An acceptor in a spherical valence band under uniaxial strain

The Luttinger parameters are γ₁ = 1 and γ₂ = γ₃ = 0.1. With spin-3/2 matrices J, in effective atomic units, H = 0.625p² − 0.1(p·J)² + 0.05J_z² − 1/r. Enclose E, the lowest level with F_z = L_z + J_z = 3/2 and odd parity, in the 3D continuum.

Bounds are rounded outwards (lower ones down, upper ones up), and each ε up to which W ≥ 0 is proved is rounded down. Gaps and percentages come from the printed numbers.

The bands' inverse masses are 0.8 and 1.2. At p = 0 the states J_z = 3/2, 1/2, −1/2, −3/2 have energies 0.1125, 0.0125, 0.0125 and 0.1125, so the lowest edge is E₀ = 0.0125. The kinetic energy is ½p·Gp for a 12×12 matrix G, whose symmetric choice has eigenvalues 0.6 (×4), 1.1 (×6) and 1.5 (×2). The momenta commute, so 0.2iε_abc J_c can be added to G_ab for free, which makes them 0.8 (×10) and 2 (×2).

The kinetic energy is at least 0.4p², and the sector's lowest Coulomb level has n = 2, so E ≥ −1/(2·0.8·2²) + 0.0125 ≥ −0.1438. From above, the trial function r e^(−λr) with nℓ, m, spin = 2p, 1, 1/2 has ⟨H⟩ = 0.48λ² − 0.5λ + 0.0125, and λ = 0.52 gives E ≤ −0.1177.

To prove E ≥ ε, show that H − ε has no negative eigenvalue. For a share t of the kinetic energy, write H − ε = [t(p² + λ²)/2 − 1/r] + W. The bracket is diagonal in the Sturmians, which are Coulomb functions with the common exponent λ and ⟨1/r⟩ = 1. Its entries are tλn − 1, with n = radial nodes + ℓ + 1, so only the first few are negative. W is a sum of squares ‖Xψ‖². Projecting each Xψ on a few Sturmians can only lower it, and leaves a finite matrix (Bazley–Fox).

Now every square is projected on n ≤ N + 1 and ℓ ≤ max ℓ + 1. The upper bound is Rayleigh–Ritz's on n ≤ N, with its own λ, and both are checked in interval arithmetic.
N | max ℓ | functions | λ | t | lower | upper | gap/binding | seconds, given λ
2 | 1 | 2 | 0.6 | 0.77 | −0.1264 | −0.1195 | 0.051 | 0.04
3 | 2 | 4 | 0.6 | 0.75 | −0.12419 | −0.1204 | 0.028 | 0.04
4 | 3 | 10 | 0.6 | 0.75 | −0.12360 | −0.12293 | 0.0049 | 0.04
6 | 5 | 26 | 0.6 | 0.75 | −0.123354 | −0.1232814 | 5.3e-4 | 0.04
8 | 6 | 46 | 0.6 | 0.75 | −0.123311 | −0.1232887 | 1.6e-4 | 0.08
11 | 7 | 92 | 0.6 | 0.75 | −0.1232956 | −0.12329028 | 3.9e-5 | 0.09
15 | 8 | 148 | 0.6 | 0.75 | −0.1232918 | −0.12329040 | 1.0e-5 | 0.1
21 | 9 | 280 | 0.6 | 0.75 | −0.12329071 | −0.123290418 | 2.2e-6 | 0.3
29 | 11 | 496 | 0.6 | 0.75 | −0.123290485 | −0.123290419 | 4.9e-7 | 0.7
The binding energy obeys 0.135790419 ≤ E₀ − E ≤ 0.135790485, and relative gaps use its lower end. The earlier lower bound falls short of the best upper one by 15% (heaviest mass).

At N = 11 and ε = −0.1232956, W = ½p·(G − 0.75)p + diag(0.1007956, 0.0007956, 0.0007956, 0.1007956).

Keeping only the lowest angular momenta, at N = 11 and the same λ, with t searched afresh:
max ℓ | its weight in ψ at N = 29 (uncertified) | lower | upper
1 | 0.9904 | −0.1246 | −0.1205
3 | 0.0095 | −0.1232959 | −0.12328956
5 | 2.5e-6 | −0.1232956 | −0.12329028

At N = 11 and λ = 0.6, a small t leaves more Sturmians with tλn < 1, and a large t makes W ≥ 0 fail sooner:
t | 1/(tλ) | W ≥ 0 is proved up to ε = | lower
0.08 | 20.8 | −0.0019 | none found
0.2 | 8.33 | −0.0235 | −0.123352
0.4 | 4.17 | −0.0595 | −0.123319
0.75 | 2.22 | −0.1225 | −0.1232956
0.77 | 2.16 | −0.1261 | −0.12611

The best Ritz function's moments (uncertified), with the first trial's in brackets, are ⟨1/r⟩ ≈ 0.277 (0.260), ⟨r⟩ ≈ 4.54 (4.81), ⟨p²⟩ ≈ 0.312 (0.270), ⟨J_z⟩ ≈ 0.509 (0.500) and ⟨J_z²⟩ ≈ 0.306 (0.250).

Other levels, bounded the same way:
sector | level | lower | upper | level − E ≥ | ≤
F_z = 3/2, even | 1 | −0.40780 | −0.40776 | −0.28451 | −0.28446
F_z = 1/2, even | 1 | −0.50503 | −0.50499 | −0.38174 | −0.38169
F_z = 1/2, odd | 1 | −0.12468 | −0.12467 | −0.00139 | −0.00137

The sector's lowest level of H + gJ_z² is concave in g, and its slope is the mean ⟨J_z²⟩. So the chords between lower bounds at ±g and E ≤ −0.123290419 enclose that mean.
g | lower at g | lower at −g | mean ≥ | ≤
0.01 | −0.120302788 | −0.126454870 | 0.298 | 0.317
0.002 | −0.122681681 | −0.123906137 | 0.3043 | 0.3079
0.0002 | −0.123229308 | −0.123351730 | 0.3055 | 0.3066